Three lower bounds compared for a quadratic-plus-quartic potential in five dimensions

(a) A particle in five dimensions has H = −∇² + V with V = r⁴/5 + r²/2 (ħ²/2m = 1). E₀ is its lowest energy with angular momentum ℓ = 2. Bound E₀ by a solvable potential, by a factorization and by Temple's inequality.
(b) As in (a), with V = r⁴ + r²/2.

Bounds are rounded outwards (lower ones down, upper ones up), and energy variances are rounded up. Gaps, percentages and ratios of misses come from the rounded numbers as printed.

(a) Writing ψ = r²Yf(r), with Y a spherical harmonic, makes f a radial function in 9 dimensions, with ∇²f = f″ + 8f′/r and weight r⁸.

The harmonic potential V₀ = 16r²/9 has levels eₙ = (4/3)(4n + 9). Since
  V − V₀ + 92/45 = r⁴/5 − 23r²/18 + 92/45 = (1/5)(r² − 115/36)² + 23/6480 ≥ 0
min–max gives E₀ ≥ 12 − 92/45 = 448/45.

For real W(r), integrating ‖f′ + Wf‖² by parts gives H = A†A + U, with A = d/dr + W and U = V + div W − W², where div W = W′ + 8W/r (it is enough to treat f that vanish near r = 0). As A†A ≥ 0, E₀ ≥ inf U, and a number lies under U if the difference can be written with no negative term. With W = br² + ar, U = (1/5 − b²)r⁴ − 2abr³ + (1/2 − a²)r² + 10br + 9a, and inf U is largest near a = 1.13 and b = 0.136. For W = 11r²/80 + 23r/20,
  div W = 11r/8 + 207/20 and W² = 121r⁴/6400 + 253r³/800 + 529r²/400
  U = 1159r⁴/6400 − 253r³/800 − 329r²/400 + 11r/8 + 207/20
  U − 203/20 = (r − 2)²(1159r²/6400 + 653r/1600 + 351/17600) + (289/4400)(r − 23/17)² ≥ 0
so E₀ ≥ 203/20 = 10.15.

Let E₁ be the next level in this sector. The harmonic potential V₀ = 9r²/4 has levels eₙ = (3/2)(4n + 9). Since
  V − V₀ + 23/6 = r⁴/5 − 7r²/4 + 23/6 = (1/5)(r² − 35/8)² + 1/192 ≥ 0
min–max gives E₁ ≥ 39/2 − 23/6 = 47/3. If E₁ ≥ ρ, then (H − E₀)(H − ρ) ≥ 0, so a state of mean energy η < ρ and variance σ² gives Temple's bounds η − σ²/(ρ − η) ≤ E₀ ≤ η.

For f = φ = e^(−3r²/4), (H − 27/2)f = (r⁴/5 − 7r²/4)φ. Averaging over the normalized φ², ⟨rⁿ⁺²⟩/⟨rⁿ⟩ = (n + 9)/3, so ⟨r²⟩ = 3, ⟨r⁴⟩ = 11, ⟨r⁶⟩ = 143/3 and ⟨r⁸⟩ = 715/3. Then
  (f, (H − 27/2)f) = ⟨r⁴/5 − 7r²/4⟩ = 11/5 − 21/4 = −61/20
  ‖(H − 27/2)f‖² = ⟨r⁸/25 − 7r⁶/10 + 49r⁴/16⟩ = 143/15 − 1001/30 + 539/16 = 473/48
so η = 27/2 − 61/20 = 209/20 and σ² = 473/48 − (61/20)² = 331/600. Thus E₀ ≥ 209/20 − (331/600)/(47/3 − 209/20) = 12951/1252 > 10.344.

So 10.344 ≤ E₀ ≤ 10.450, a gap of 1.0% of the height above the bottom of the well. Numerically (uncertified) E₀ ≈ 10.3952. On the same scale the lower bounds 9.955, 10.150 and 10.344 miss it by 4.2%, 2.4% and 0.49%, and the upper by 0.53%. Here Temple's inequality comes 0.2452/0.0512 ≈ 4.8 times closer than the factorization.

(b) The harmonic potential V₀ = 81r²/16 has levels eₙ = (9/4)(4n + 9). Since
  V − V₀ + 21/4 = r⁴ − 73r²/16 + 21/4 = (r² − 73/32)² + 47/1024 ≥ 0
min–max gives E₀ ≥ 81/4 − 21/4 = 15.

With W = br² + a, U = (1 − b²)r⁴ + (1/2 − 2ab)r² + 10br − a² + 8a/r, and inf U is largest near a = 1.17 and b = 0.991. For W = 39r²/40 + 6/5,
  div W = 39r/4 + 48/(5r) and W² = 1521r⁴/1600 + 117r²/50 + 36/25
  U = 79r⁴/1600 − 46r²/25 + 39r/4 − 36/25 + 48/(5r)
  r(U − 391/25) = 79r⁵/1600 − 46r³/25 + 39r²/4 − 427r/25 + 48/5 = (r − 4/3)²[(r − 3)²(79r/1600 + 1027/2400) + 2623r/4800 + 731/750] + (52441/108000)(r − 332/229)² ≥ 0
so E₀ ≥ 391/25 = 15.64.

The harmonic potential V₀ = 25r²/4 has levels eₙ = (5/2)(4n + 9). Since
  V − V₀ + 529/64 = r⁴ − 23r²/4 + 529/64 = (r² − 23/8)² ≥ 0
min–max gives E₁ ≥ 65/2 − 529/64 = 1551/64 > 24.

For f = (1 + r²)φ with φ = e^(−3r²/2), (H − 16)f = (r⁶ − 15r⁴/2 + 29r²/2 − 7)φ. Averaging over the normalized φ², ⟨rⁿ⁺²⟩/⟨rⁿ⟩ = (n + 9)/6, so ⟨r²⟩ = 3/2, ⟨r⁴⟩ = 11/4, ⟨r⁶⟩ = 143/24, ⟨r⁸⟩ = 715/48, ⟨r¹⁰⟩ = 12155/288 and ⟨r¹²⟩ = 230945/1728. Then
  ‖f‖² = ⟨r⁴ + 2r² + 1⟩ = 11/4 + 3 + 1 = 27/4
  (f, (H − 16)f) = ⟨r⁸ − 13r⁶/2 + 7r⁴ + 15r²/2 − 7⟩ = 715/48 − 1859/48 + 77/4 + 45/4 − 7 = −1/3
  ‖(H − 16)f‖² = ⟨r¹² − 15r¹⁰ + 341r⁸/4 − 463r⁶/2 + 1261r⁴/4 − 203r² + 49⟩ = 230945/1728 − 60775/96 + 243815/192 − 66209/48 + 13871/16 − 609/2 + 49 = 2185/864
so η = 16 + (−1/3)/(27/4) = 1292/81 and σ² = (2185/864)/(27/4) − (4/81)² < 0.373. Thus E₀ ≥ 1292/81 − 0.373/(24 − 1292/81) > 15.904.

So 15.904 ≤ E₀ ≤ 15.951, a gap of 0.30% of the height above the bottom of the well. Numerically (uncertified) E₀ ≈ 15.9306. On the same scale the lower bounds 15.000, 15.640 and 15.904 miss it by 5.8%, 1.8% and 0.17%, and the upper by 0.13%. Here Temple's inequality comes 0.2906/0.0266 ≈ 11 times closer than the factorization.